Is there a complete gap above band 3 of a centred rectangular lattice with plane group c2mm?

An atom in the infinite continuum has H = −∇² + V with

V = 8 cos x cos y − 5 cos 2y.

The coordinates are the phases bᵢ·r of the conventional cell's reciprocal basis, so ∇² = ∂x² + 1.5∂y², with energies in units of ħ²b₁²/2m. Reciprocal vectors G = (h, j) have integer entries with h + j even, and |G|² = h² + 1.5j². Bound Δ = min E₄(k) − max E₃(k), over the whole Brillouin zone of the primitive cell.

Bounds are rounded outwards (lower ones down, upper ones up), and squared distances are rounded up. Percentages and bounds on Δ come from the printed numbers, unless marked “before rounding” or “by slope”.

Term by term, V ≥ v = −(8×1 + 5×1) = −13. Treated as separate oscillators (uncertified), the wells give Δ ≈ 1.2.

well at (in units of π) | per primitive cell | V | curvatures κ | quanta √(2κ) | lowest level
(0, 1) | 1 | −13.0 | 8.00, 42.0 | 4.00, 9.17 | −6.4

Symmetry and time reversal leave 1/4 of the zone, a quadrilateral with corners Γ = (0, 0), (1, 0), (1, 1/6) and (0, 5/6), where |k|² ≤ 25/24. Plane waves up to a cutoff give upper bounds. On the rest H(k) ≥ d(G) = (|G| − |k|max)² − 13. If every d exceeds 0.8, subtracting Σ V|G⟩⟨G|V/(d − 0.8) over them (Schur) gives a lower matrix, whose levels below 0.8 are lower bounds at every k. Where a coarse search puts the edges, the two matrices give:

G² up to | waves | least d | E₃ at (1, 0) | E₄ at (1, 0)
6 | 9 | (√10 − 1.02)² − 13 ≈ −8.4 | ≤ 2.645, no lower bound | ≤ 2.825, no lower bound
16 | 23 | (√22 − 1.02)² − 13 ≈ 0.5 | ≤ 0.348, no lower bound | ≤ 0.965, no lower bound
38.5 | 51 | (√40 − 1.02)² − 13 ≈ 15.1 | [−0.108, −0.074] | [0.577, 0.596]
74.5 | 99 | (√82.5 − 1.02)² − 13 ≈ 52.0 | [−0.089287, −0.089275] | [0.586683, 0.586718]

With 99 waves, the symmetry points and corners show that Δ ≤ 0.587 + 0.09 = 0.677:

k | levels for V = 0 | lower bands, roughly | E₃ | E₄
Γ | 0, 5/2 (×4) | −6.89, −3.33 | [−0.257, −0.256] | [0.713, 0.714]
(1/2, 1/2) | 5/8 (×2), 21/8 (×2) | −6.89, −3.36 | [−0.165, −0.163] | [0.637, 0.638]
(1, 0) | 1 (×2), 3/2 (×2) | −6.89, −3.39 | [−0.090, −0.089] | [0.586, 0.587]
(1, 1/6) | 25/24 (×3), 49/24 | −6.89, −3.39 | [−0.106, −0.105] | [0.600, 0.601]

In between, use that H(k) − |k|² is affine in k. Cut the domain into six cells and freeze the three lowest states of each centre. Their top Ritz value is at least E₃ and convex in k, so the corners prove E₃ ≤ 0.256:

corners | top Ritz value there
Γ, (1/2, 0), (1/2, 1/12) | 0.042, −0.077, −0.073
Γ, (1/2, 1/12), (1/2, 1/2) | 0.093, −0.063, 0.071
Γ, (1/2, 1/2), (0, 5/6) | 0.076, 0.166, 0.192
(1/2, 0), (1, 0), (1/2, 1/12) | −0.070, 0.256, −0.067
(1/2, 1/12), (1, 0), (1, 1/6) | 0.186, 0.011, −0.003
(1/2, 1/12), (1, 1/6), (1/2, 1/2) | −0.018, 0.237, 0.002

For E₄, cut the domain afresh, and in each cell add to the lower matrix a large multiple of the projector on the centre's three lowest states. That has rank three, so the least eigenvalue μ is still at most E₄. For any point c, μ − |k − c|² is concave in k, so its least value at the corners bounds the whole cell. With rounded entries this gives E₄ ≥ 0.391:

corners | μ there | c | squared distance to c | least difference
Γ, (1/2, 1/12), (1/2, 1/2) | 0.656, 0.626, 0.500 | (0.31, 0.31) | 0.241, 0.114, 0.091 | 0.409
Γ, (1/2, 1/2), (0, 5/12) | 0.572, 0.570, 0.661 | (0.25, 0.25) | 0.157, 0.157, 0.105 | 0.413
Γ, (1, 0), (1/2, 1/12) | 0.712, 0.585, 0.641 | (0.56, 0) | 0.314, 0.194, 0.015 | 0.391
(0, 5/12), (1/2, 1/2), (0, 5/6) | 0.638, 0.603, 0.508 | (0.19, 0.7) | 0.157, 0.157, 0.063 | 0.445
(1/2, 1/12), (1, 0), (1, 1/6) | 0.643, 0.575, 0.587 | (0.82, 0.06) | 0.104, 0.038, 0.050 | 0.537
(1/2, 1/12), (1, 1/6), (1/2, 1/2) | 0.601, 0.589, 0.543 | (0.71, 0.34) | 0.143, 0.130, 0.083 | 0.458

Conversely, E₃ ≥ −0.089287 at (1, 0) and E₄ ≤ 0.586718 there too, so Δ ≤ 0.676005. The slack is the distance to that, as a share of its size. Now bisect the worst cell repeatedly, each half keeping its parent's bound if that is better. Here the corner values and distances aren't rounded. For comparison, the last column uses only that √(E + 13) has slope at most 1 in k, with at least as many cells.

cells | max E₃ ≤ | min E₄ ≥ | Δ ≥ | slack | time | Δ ≥, by slope
2 + 2 | 1.160 | −0.036 | −1.196 | 277% | 24 ms | −9.295
6 + 6 | 0.256 | 0.394 | 0.138 | 80% | 0.1 s | −6.488
24 + 24 | −0.018 | 0.569 | 0.587 | 13% | 0.4 s | −2.727
100 + 100 | −0.0882 | 0.5866 | 0.6748 | 0.18% | 1.7 s | −0.719
400 + 100 | −0.089275 | 0.586683 | 0.675958 | 0.0070% | 3.5 s | 0.048

So 0.675958 ≤ Δ ≤ 0.676005, and the gap is complete. Before rounding, the cutoff's uncertainty in the two levels behind the upper bound makes up nearly all of this interval. Discarding the cells whose bounds rule them out puts the maximum within 0.013 of (1, 0) and the minimum within 0.052 of (1, 0), up to symmetry. The oscillator estimate is about 1.8 times the gap.

The same proof at other depths gives:

V scaled by | max E₃ | min E₄ | Δ
0.25 | [2.463, 2.464] | [1.975, 1.977] | [−0.489, −0.486]
0.5 | [2.087, 2.089] | [2.037, 2.040] | [−0.052, −0.047]
0.75 | [1.181, 1.184] | [1.555, 1.556] | [0.371, 0.375]
1 | [−0.089287, −0.089275] | [0.586683, 0.586718] | [0.675958, 0.676005]

The gap opens between 0.5 and 0.75 times this depth.